Three-spin clusters in a Heisenberg magnet on a ring of nine sites

Site i has spin sᵢ and spin vector Sᵢ (ħ = 1). Enclose the lowest eigenvalue E₀ of
  (a) H = 4S₁·S₂ + 2S₁·S₉ + S₂·S₃ + 4S₃·S₄ + 4S₄·S₅ + 4S₅·S₆ + S₆·S₇ + 4S₇·S₈ + 2S₈·S₉, with all spins 1/2
  (b) H = 3S₁·S₂ + S₁·S₉ + 3S₂·S₃ + S₃·S₄ + S₄·S₅ + 3S₅·S₆ + S₆·S₇ + 3S₇·S₈ + S₈·S₉, with all spins 1/2

Bounds are rounded outwards (lower ones down, upper ones up). Percentages come from the rounded numbers as printed.

(a) Giving each term its own lowest eigenvalue, E₀ ≥ −39/2. On the doublets of three spins ½, the swaps 2Sᵢ·Sⱼ + ½ act as reflections in mirrors 60° apart. So a cluster with couplings u, v, w has the levels −(u + v + w)/4 ± R/2, with R² = u² + v² + w² − uv − uw − vw, and a quartet at (u + v + w)/4. Split H into these parts:
  (1/2)S₁·S₂ + (1/3)S₂·S₃ has R² = 1/4 + 1/9 − 1/6 = 7/36, minimum −5/24 − √7/12
  (7/2)S₁·S₂ + 2S₁·S₉ has R² = 49/4 + 4 − 7 = 37/4, minimum −11/8 − √37/4
  (2/3)S₂·S₃ + S₃·S₄ has R² = 4/9 + 1 − 2/3 = 7/9, minimum −5/12 − √7/6
  3S₃·S₄ + 2S₄·S₅ has R² = 9 + 4 − 6 = 7, minimum −5/4 − √7/2
  2S₄·S₅ + 3S₅·S₆ has R² = 4 + 9 − 6 = 7, minimum −5/4 − √7/2
  S₅·S₆ + (1/2)S₆·S₇ has R² = 1 + 1/4 − 1/2 = 3/4, minimum −3/8 − √3/4
  (1/2)S₆·S₇ + S₇·S₈ has R² = 1/4 + 1 − 1/2 = 3/4, minimum −3/8 − √3/4
  3S₇·S₈ + 2S₈·S₉ has R² = 7, minimum −5/4 − √7/2
The shared terms add up: 1/2 + 7/2 = 4 for S₁·S₂; 1/3 + 2/3 = 1 for S₂·S₃; 1 + 3 = 4 for S₃·S₄, S₇·S₈; 2 + 2 = 4 for S₄·S₅; 3 + 1 = 4 for S₅·S₆; 1/2 + 1/2 = 1 for S₆·S₇. So E₀ ≥ −13/2 − √3/2 − 7√7/4 − √37/4 ≥ −13.5168.

For an upper bound, take 2a − b − c + d, where a = (1,2)(3,4)(5,6)(7,8), b = (1,2)(3,6)(4,5)(7,8), c = (1,2)(3,4)(5,6)(8,9), d = (1,9)(3,4)(5,6)(7,8) are products of singlets (↑↓ − ↓↑)/√2, with the free spin up. Between two of them, Sᵢ·Sⱼ is −3/4 or 3/4 times the overlap if their bonds link i to j in an odd or even number of steps, and otherwise 0. So
  ⟨a|H|a⟩ = (3/4)(−4 − 4 − 4 − 4) = −12
  ⟨a|b⟩ = −1/2, ⟨a|H|b⟩ = (−3/8)(−4 − 4 − 4 − 4 − 4) = 15/2
  ⟨a|c⟩ = −1/2, ⟨a|H|c⟩ = (−3/8)(−4 − 4 − 4 − 4 − 2) = 27/4
  ⟨a|d⟩ = 1/2, ⟨a|H|d⟩ = (3/8)(−4 − 2 − 4 − 4 − 4) = −27/4
  ⟨b|H|b⟩ = (3/4)(−4 − 4 − 4) = −9
  ⟨b|c⟩ = 1/4, ⟨b|H|c⟩ = (3/16)(−4 − 4 − 4 − 4 − 4 − 2) = −33/8
  ⟨b|d⟩ = −1/4, ⟨b|H|d⟩ = (−3/16)(−4 − 2 − 4 − 4 − 4 − 4) = 33/8
  ⟨c|H|c⟩ = (3/4)(−4 − 4 − 4 − 2) = −21/2
  ⟨c|d⟩ = −1/4, ⟨c|H|d⟩ = (−3/16)(−4 − 2 − 4 − 4 − 4 − 2) = 15/4
  ⟨d|H|d⟩ = (3/4)(−2 − 4 − 4 − 4) = −21/2
and ⟨H⟩ = [4·(−12) − 4·(15/2) − 4·(27/4) + 4·(−27/4) − 9 + 2·(−33/8) − 2·(33/8) − 21/2 − 2·(15/4) − 21/2]/[4 − 4·(−1/2) − 4·(−1/2) + 4·(1/2) + 1 + 2·(1/4) − 2·(−1/4) + 1 − 2·(−1/4) + 1] = −372/29 ≤ −12.8275.

Hence −13.5168 ≤ E₀ ≤ −12.8275, a gap of 5.4% of the trial energy's depth below the spectrum's mean (at 0). Numerically (uncertified) E₀ ≈ −12.9620, so the lower bound has 80% of the slack.

(b) Term by term, E₀ ≥ −51/4. Split H into these parts:
  2S₁·S₂ + 2S₂·S₃ has R² = 4 + 4 − 4 = 4, minimum −2
  S₁·S₂ + S₁·S₉ has R² = 1 + 1 − 1 = 1, minimum −1
  S₂·S₃ + S₃·S₄ has R² = 1, minimum −1
  S₄·S₅ + 2S₅·S₆ has R² = 1 + 4 − 2 = 3, minimum −3/4 − √3/2
  S₅·S₆ + (1/2)S₆·S₇ has R² = 3/4, minimum −3/8 − √3/4
  (1/2)S₆·S₇ + S₇·S₈ has R² = 3/4, minimum −3/8 − √3/4
  2S₇·S₈ + S₈·S₉ has R² = 4 + 1 − 2 = 3, minimum −3/4 − √3/2
Here 2 + 1 = 3 for S₁·S₂, S₂·S₃, S₅·S₆; 1/2 + 1/2 = 1 for S₆·S₇; 1 + 2 = 3 for S₇·S₈. So E₀ ≥ −25/4 − 3√3/2 ≥ −8.8481.

For an upper bound, take 3a − 3b + c, where a = (1,2)(3,4)(5,6)(7,8), b = (1,9)(2,3)(5,6)(7,8), c = (1,4)(3,9)(5,6)(7,8). So
  ⟨a|H|a⟩ = (3/4)(−3 − 1 − 3 − 3) = −15/2
  ⟨a|b⟩ = −1/4, ⟨a|H|b⟩ = (−3/16)(−3 − 1 − 3 − 1 − 3 − 3) = 21/8
  ⟨a|c⟩ = 1/4, ⟨a|H|c⟩ = (3/16)(−3 − 1 − 3 − 1 − 3 − 3) = −21/8
  ⟨b|H|b⟩ = (3/4)(−1 − 3 − 3 − 3) = −15/2
  ⟨b|c⟩ = −1/4, ⟨b|H|c⟩ = (−3/16)(−3 − 1 − 3 − 1 − 3 − 3) = 21/8
  ⟨c|H|c⟩ = (3/4)(−3 − 3) = −9/2
and ⟨H⟩ = [9·(−15/2) − 18·(21/8) + 6·(−21/8) + 9·(−15/2) − 6·(21/8) − 9/2]/[9 − 18·(−1/4) + 6·(1/4) + 9 − 6·(−1/4) + 1] = −873/106 ≤ −8.2358.

Hence −8.8481 ≤ E₀ ≤ −8.2358, a gap of 7.4% of the trial energy's depth below the spectrum's mean (at 0). Numerically E₀ ≈ −8.4078, so the lower bound has 72% of the slack.